Two proposed lower bounds for masses 1, 1 and 1 and charges −1, −1/2 and 12

In the 3D continuum (ħ = 1), three particles with masses 1, 1 and 1 and charges −1, −1/2 and 12 have
H = p₁²/2 + p₂²/2 + p₃²/2 + 1/(2r₁₂) − 12/r₁₃ − 6/r₂₃.
E is the bottom of the spectrum at zero total momentum, with no exchange symmetry imposed.
Test these claims.
(a) p₃² = (p₁ + p₂)² ≤ 2p₁² + 2p₂² decouples the particles, with masses 1/3 and 1/3. Dropping the repulsion, E ≥ −(1/3)·12²/2 − (1/3)·6²/2.
(b) Particle 1 has at least −36, and screens particle 2's attraction from 6 to 11/2, so E ≥ −36 − (1/2)·(11/2)²/2.

Final and intermediate bounds are rounded outwards (lower ones down, upper ones up) unless marked otherwise, with their coefficients rounded in the safe direction. The gap comes from the printed bounds.

1. A trial state. Any state's mean energy bounds E from above. Put r₁₂ = x + y, r₁₃ = x + z, r₂₃ = y + z, with volume r₁₂r₁₃r₂₃ dx dy dz. For the weight exp(−αx − βy − γz), let Π = αβγ. In units of 1/Π³, the overlap (the integral of 1) is 2(α + β + γ)(αβ + αγ + βγ) − 4Π, and the integral of 1/r₁₂ is 2α²β² + (α + β + γ)Π. By parts, ψ = e^(−F) has ⟨p²⟩ = ⟨∇²F⟩/2. Take ψ = exp(−r₁₂/2 − 5r₁₃/2 − r₂₃).
ψ² has (α, β, γ) = (6, 3, 7), Π = 126 and overlap 2·16·81 − 4·126 = 2088. 1/r₁₂ gives 2·18² + 2016 = 2664, 1/r₁₃ gives 2·42² + 2016 = 5544 and 1/r₂₃ gives 2·21² + 2016 = 2898.
Then p₁² gives (1/2)·2664 + (5/2)·5544 = 15192, p₂² gives (1/2)·2664 + 2898 = 4230 and p₃² gives (5/2)·5544 + 2898 = 16758. The kinetic energy is (1/2)·15192 + (1/2)·4230 + (1/2)·16758 = 18090 and the net attraction is −(1/2)·2664 + 12·5544 + 6·2898 = 82584.
Multiplying the exponents by λ gives ⟨H⟩ ≤ 8.66380λ² − 39.5517λ. At λ ≈ 2.283, E ≤ −39.5517²/(4·8.66380) ≤ −45.140.

2. A bound that holds. Since p₃² = (p₁ + p₂)² = p₁²/5 − p₂²/4 + (5/4)(0.8p₁ + p₂)², the kinetic energy is at least that of masses 5/6 and 4/3 around a fixed centre. Without 1/(2r₁₂) the ground state is exp(−10r₁₃ − 8r₂₃), at −60 − 24 = −84, and the next level is 18 higher. The bare ground state has ⟨r₁₂⟩ = 3/20 + 3/16 − (3·10² + 7·10·8 + 3·8²)/(2·18³) ≤ 0.2474, so by Cauchy–Schwarz 1/(2r₁₂) is at least (1/2)/0.2474 times its projector. That lifts this one state and leaves the next level where it is.
E ≥ −84 + min((1/2)/0.2474, 18) ≥ −81.979.

3. The claims.
(a) comes to −30, and is false: the trial state lies at least 15.14 below it. That raises the kinetic energy, where a lower bound has to lower it.
(b) comes to −43.563 (rounded down), and is false: the trial state lies at least 1.577 below it. By Newton's theorem 1/(2r₂₃) is the most that a spherical cloud can repel, so this is an upper bound.

Result: −81.979 ≤ E ≤ −45.140. The gap is 81.6% of the trial state's total binding, 45.140.